Frustrating spins 1 on a singly bridged pair of tetrahedra

All 8 sites have spin s = 1. H = Σ J Sᵢ·Sⱼ over 13 bonds:
J = 3 on 4–5
J = 2 on 1–4, 2–4, 3–4, 5–6, 5–7, 6–8, 7–8
J = x on 1–2, 1–3, 2–3, 5–8, 6–7
As x rises from 0, bound the first point x* at which the ground state's total spin changes.

Bounds are rounded outwards (lower ones down, upper ones up), and the intercepts and slopes of the states' lines are rounded up. Percentages come from the printed bounds.

Write H = A + xB. For x ≤ 0, Lieb–Mattis applies to the sublattices {1,2,3,5,8} and {4,6,7}, of spins 5×1 = 5 and 3×1 = 3, so S = 2. Let E be the lowest energy with S = 2, and F that of the other 8 sectors. Certified diagonalization (<0.1 s) gives, at x = 0:
S | multiplets | energy ≥ | slope ⟨B⟩ ≤
0 | 91 | −18.310 | −0.080
1 | 232 | −20.161 | 1.933
2 | 280 | −22.065 | 4.942
3 | 238 | −20.375 | 4.907
4 | 154 | −17.040 | 4.894
5 | 76 | −11.813 | 4.872
The 3 sectors left out have energy ≥ −4.707.

Split B into solvable pieces, with S(…) summing spins:
  0.5 S(1,2,3)² ≥ 0
  S₅·S₈ ≥ −1×(1 + 1) = −2
  S₆·S₇ ≥ −1×(1 + 1) = −2
Subtract the squares' s(s+1) terms, 1.5×2 = 3. So B ≥ −2 − 2 − 3 = −7. By Weyl, F ≥ −20.375 − 7x while E's state at x = 0 gives E ≤ −22.064 + 4.942x, so x* ≥ 1.689/11.942 ≥ 0.141.

E and F are concave, so they lie above their chords and below their states' lines ⟨A⟩ + x⟨B⟩. The spin holds while one of E's lines is under F's chords, and has changed once one of F's lines is under E's chords. A coarse scan first finds the spin changed at x = 1, so start there.
x = 1: E ≥ −17.138 with line −22.046 + 4.91x, and F ≥ −18.408 (S = 0) with line −18.287 − 0.119x.
  −22.046 + 4.91x minus F's chord is −1.671 at 0 and 1.272 at 1, so x* ≥ 1×1.671/2.943 ≥ 0.56.
  −18.287 − 0.119x minus E's chord is 3.778 at 0 and −1.268 at 1, so x* ≤ 1×3.778/5.046 ≤ 0.75.
x = 0.7: E ≥ −18.612 with line −22.057 + 4.922x, and F ≥ −18.815 (S = 1) with line −20.152 + 1.912x.
  −22.057 + 4.922x minus F's chord is −1.682 at 0 and 0.2034 at 0.7, so x* ≥ 0.7×1.682/1.8854 ≥ 0.6244.
  −20.152 + 1.912x minus E's chord is 1.913 at 0 and −0.2016 at 0.7, so x* ≤ 0.7×1.913/2.1146 ≤ 0.6333.
x = 0.63: E ≥ −18.9565 with line −22.0588 + 4.9245x, and F ≥ −18.9484 (S = 1) with line −20.1543 + 1.9143x.
  [0, 0.63] is safe: at worst, at 0.63, −18.956 < −18.949.
  −22.0588 + 4.9245x minus F's chord is −0.007965 at 0.63 and 0.20335 at 0.7, so x* ≥ 0.63 + 0.07×0.007965/0.211315 ≥ 0.6326.
  −20.1543 + 1.9143x minus E's chord is 0.008209 at 0.63 and −0.20229 at 0.7, so x* ≤ 0.63 + 0.07×0.008209/0.210499 ≤ 0.6328.

So 0.6326 ≤ x* ≤ 0.6328. The width is 0.032% of the lower end, and Weyl's bound reached 22% of that end. To first order in x, S = 1 would cross at (−20.161 + 22.065)/(4.942 − 1.933) ≈ 0.633. Classical spins start to cant near 0.667. Further diagonalization finds a ground state with S = 1 at x = 0.634; S = 0 at x = 1, 2 and 3; S = 1 at x = 4, 6, 10 and 20.